Bounds on the magnetization curve of the spin-1/2 Heisenberg antiferromagnet on the ruby lattice with the short diagonals of its hexagons, J = (1, 1, 1)

Spins 1/2 sit on the infinite ruby lattice with the short diagonals of its hexagons. Its 2D cell has six sites (A1 to A6), and A2(1,0) is A2 shifted by (1,0) cells. Each cell's 18 bonds form three symmetry classes:
class 1, J₁ = 1: A1–A2(1,0), A1–A4(1,−1), A2–A4(0,−1), A3–A5(0,−1), A3–A6(1,−1), A5–A6(1,0) (making triangles)
class 2, J₂ = 1: A1–A3, A1–A5, A2–A3, A2–A6, A4–A5, A4–A6 (making hexagons)
class 3, J₃ = 1: A1–A2, A1–A4, A2–A4, A3–A5, A3–A6, A5–A6 (short diagonals, making triangles)
H = Σ J Sᵢ·Sⱼ − h Σ Sᶻᵢ counts each bond once, with ħ = 1. Bound the ground-state energy per site e at every h ≥ 0, and the field h* at which all spins become polarized.

Decimal bounds and ranges are rounded outwards (lower ends down, upper ends up). Gaps come from the rounded bounds.

Let c₁, c₂, c₃ be the mean of ⟨S·S⟩ over each class, and m that of ⟨Sᶻ⟩. Then e = c₁ + c₂ + c₃ − hm. A piece with total spin T has Tᶻ ≤ T, so any rising line under its levels, plotted against T, is an operator inequality in Tᶻ. Averaged over the piece's symmetry copies, it holds for these means in any state. S₁, S₂, … are a piece's spins as listed, and a sum of spins shares its letter with its quantum number.

The bond A1–A2(1,0) has levels −3/4, 1/4 at T = 0, 1, so c₁ ≥ max[−3/4, 2m − 3/4].
The bond A1–A3 likewise gives c₂ ≥ max[−3/4, 2m − 3/4].
The bond A1–A2 likewise gives c₃ ≥ max[−3/4, 2m − 3/4].
(a) On the square pyramid {A1, A2, A5, A3, A4}, K = S₂+S₃, L = S₄+S₅ and T = S₁+K+L give S₁·K + S₁·L + K·L = (1/2)T(T+1) − (1/2)L(L+1) − (1/2)K(K+1) − 3/8. Its lowest level for each T is −2, −1/2, 2 at T = 1/2, 3/2, 5/2, and Tᶻ averages to 5m. So
  4c₂ + 4c₃ ≥ max[−2, (15/2)m − 11/4, (25/2)m − 17/4].
(b) On the triangle {A1, A2(1,0), A4(1,−1)}, T = S₁+S₂+S₃ gives S₁·S₂ + S₁·S₃ + S₂·S₃ = (1/2)T(T+1) − 9/8. Its lowest level for each T is −3/4, 3/4 at T = 1/2, 3/2, and Tᶻ averages to 3m. So
  3c₁ ≥ max[−3/4, (9/2)m − 3/2].

Minimizing e under these, with c₁ ≤ 1/4, c₂ ≤ 1/4, c₃ ≤ 1/4 and |m| ≤ 1/2, gives a broken line:
h | optimal c₁, c₂, c₃ | optimal m | e ≥
0 to 15/8 | −1/4, 1/20, −11/20 | 1/10 | −3/4 − (1/10)h
15/8 to 27/8 | −1/4, 1/24, −5/12 | 1/6 | −5/8 − (1/6)h
27/8 to 37/8 | −1/20, 1/40, −3/20 | 3/10 | −7/40 − (3/10)h
above 37/8 | 1/4, 1/4, 1/4 | 1/2 | 3/4 − (1/2)h
As e is concave in h, and its slope is at least −1/2, only the corners need proof, each by a positive combination of the inequalities:
  h = 0: e = (c₂ + c₃) + c₁ ≥ −1/2 − 1/4 = −3/4
  h = 15/8: e = (1/8)(8c₂ + 8c₃ − 15m) + c₁ ≥ −11/16 − 1/4 = −15/16
  h = 27/8: e = (1/8)(8c₂ + 8c₃ − 15m) + (1/2)(2c₁ − 3m) ≥ −11/16 − 1/2 = −19/16
  h = 37/8: e = (1/8)(8c₂ + 8c₃ − 25m) + (1/2)(2c₁ − 3m) ≥ −17/16 − 1/2 = −25/16

Trial states give upper bounds. In the cone state the spins have azimuth 0° at A1, 120° at A2, 240° at A3, 240° at A4, 120° at A5, 0° at A6 in every cell, and one polar angle θ. So e ≤ −(3/8) sin²θ + (3/4) cos²θ − (1/2)h cos θ, which is least at cos θ = (2/9)h, up to 1.
State 1 has all spins up: c₁ = 1/4, c₂ = 1/4, c₃ = 1/4 and m = 1/2, so e ≤ 3/4 − (1/2)h.

The pieces are added one at a time below. Gaps are relative to 0.375, the size of the trial energy at h = 0. The last column is what the inequalities allow once e is at most the trial energy, before that is rounded.
h | e ≥ from bonds | with (a) | with (b) | e ≤ | gap | m over its saturated value
0 | −2.250 | −1.250 | −0.750 | −0.375 (cone) | 100% | ≤ 0.49
1 | −2.250 | −1.250 | −0.850 | −0.430 (cone) | 112% | ≤ 0.63
2 | −2.250 | −1.250 | −0.959 | −0.597 (cone) | 97% | ≤ 0.74
3 | −2.250 | −1.350 | −1.125 | −0.875 (cone) | 67% | 0.08 to 0.85
4 | −2.250 | −1.475 | −1.375 | −1.263 (cone) | 30% | 0.30 to 0.96

Above h = 37/8 the lower bound equals the polarized state's energy, so h* ≤ 37/8. The cone is lower than that state up to h = 9/2. So 4.500 ≤ h* ≤ 4.625.